A moment bootstrap for the spinless t–V model on the Lieb lattice at n = 1/2

Spinless fermions move on an infinite two-dimensional lattice with sites A, B and C in each cell. Each cell's bonds, with the far end's cell offset in brackets, are A–B, A–C, B–A(1,0), C–A(0,1). Coordination numbers are 4 for A, and 2 for B and C.

  H = Σ_bonds [−t T_ij + V q_i q_j],

with T_ij = c†_i c_j + h.c. and q_i = n_i − ½. Here t = 1 and V = 1.5. There are n = 1/2 fermions per site, or 3/2 per cell, and e is the ground-state energy per site. Which families of operators raise the lower bound on e most?

Bounds on e are rounded outwards (lower ones down, upper ones up). Gaps and percentages come from the rounded bounds.

For any operators O_a, the matrix ⟨O_a† O_b⟩ is positive semidefinite. The expectation values (moments) of a ground state averaged over the symmetries of H, particle–hole included, obey this. So the least energy of all symmetric moments that do, and that have the given density, is a lower bound, which a sum of squares certifies. Sites are named by position, so B10 is site B of cell (1,0). The equations of motion
  [c(A11), H] = −[c(B01) + c(C10) + c(B11) + c(C11)] + 1.5 [q(B01) + q(C10) + q(B11) + q(C11)] c(A11),
  [c(B00), H] = −[c(A00) + c(A10)] + 1.5 [q(A00) + q(A10)] c(B00)
suggest which O to try.

Positive density matrices on single bonds, kept throughout, give e ≥ −1.8334. At that optimum the amplitudes g = ⟨c†_i c_j⟩ around site A have Σg² = 4 × 0.500² ≈ 1.000, above Pauli's limit ⟨n⟩(1 − ⟨n⟩) = 0.500 × 0.500 ≈ 0.250. Operators are taken from windows: those of radius 0 to 6, counted in bonds, around the site A00 hold 1, 5, 9, 21, 29, 49 and 61 sites. Taking as O every c_i and c†_i in the largest window gives −1.1399. With windows of radius 0, 1, 2, 3, 5 and 6 this bound is −1.8334, −1.1667, −1.1667, −1.1440, −1.1405 and −1.1399.

Upper bounds come from trial states. Uncorrelated sites, filled at random, have energy 0. A Hartree–Fock state in a tripled cell (densities that differ by up to 0.62 on equivalent sites) gives e ≤ −0.7724. Separate strips holding 15/16 of the bonds, in matrix-product states of bond dimension 120, give e ≤ −0.7763. Large domains of trial states with densities 1/3 and 2/3 give e ≤ −0.8386. A gap is the distance from a lower bound to −0.8386, relative to the energy 0.8386 gained over the uncorrelated sites.

Each round now tries every remaining family and keeps the best. One-site operators fill the window of radius 6, and the others that of radius 5, which has 52 bonds. Here a pair i, j is a bond; l is two bonds from i. Adjoints are included. The 7-site ρ is the density matrix of the sites B00 B01 A10 B10 C10 A11 B11. A ground state also has ⟨[H, O]⟩ = 0, which is tried for number-conserving O of low degree whose equation needs no new moments. Trials above a size limit were skipped. Each entry is the rise of the rounded lower bound, in percent of the distance 0.3013 from −1.1399 to the upper bound, and 0 stands for anything under 0.05.
family | new moments at first | round 1 | round 2 | round 3 | round 4
{n_i, c†_i c_j} | 184 | 59.2 | 1.5 | kept | kept
c_i c_j | 62 | 0 | 0 | 0 | 0
q_i c_j | 179 | 93.3 | kept | kept | kept
q_i q_j | 62 | 0 | 0 | 0 | 0
c†_i c_l | 392 | 0 | 0 | not tried | not tried
c_i c_l | 199 | 0 | 0 | 0 | 0
7-site ρ | 250 | 58.2 | 0.3 | 0.1 | 0.1
⟨[H, O]⟩ = 0 | 0 | no equations | 0 | 0.4 | kept
Most of what 7-site ρ offered in round 1 is also supplied by q_i c_j. Most of what {n_i, c†_i c_j} offered in round 1 is also supplied by q_i c_j.

In the ladder each row adds to those above it. The last columns are some uncertified means at one optimum. Sums and limits use their unrounded values.
added | moments | largest matrix | seconds for this solve alone | lower bound | gap | T_ij | q_i q_j | Σg² | Pauli's limit
bonds only | 2 | 2 | <0.1 | −1.8334 | 119% | 1.000 | −0.250 | 1.000 | 0.250
c_i | 22 | 61 | <0.1 | −1.1399 | 36% | 0.480 | −0.250 | 0.230 | 0.250
q_i c_j | 201 | 165 | 0.7 | −0.8587 | 2.4% | 0.417 | −0.151 | 0.174 | 0.250
{n_i, c†_i c_j} | 379 | 166 | 1 | −0.8542 | 1.9% | 0.413 | −0.152 | 0.171 | 0.250
⟨[H, O]⟩ = 0 | 379 | 166 | 1 | −0.8531 | 1.7% | 0.416 | −0.149 | 0.173 | 0.250
7-site ρ | 606 | 166 | 2 | −0.8527 | 1.7% | 0.415 | −0.150 | 0.172 | 0.250

From the bound −0.8527 after round 4, leaving out c_i costs 0.0335; q_i c_j costs 0.0324; {n_i, c†_i c_j} costs 0.0050; ⟨[H, O]⟩ = 0 costs 0.0012; 7-site ρ costs 0.0004.

The gap 0.0141 of the best bound splits among the terms of H by the difference of their uncertified means:
term | coefficient per site | mean in the bound | in the best trial state | part of the gap
T_ij | −4/3 | 0.4151 | 0.4065 | 0.0115
q_i q_j | 2 | −0.1496 | −0.1483 | 0.0026

Result: −0.8527 ≤ e ≤ −0.8386, a gap of 1.7%. The best single-domain mean-field energy found, −0.7724, is too high by 0.0662 to 0.0803.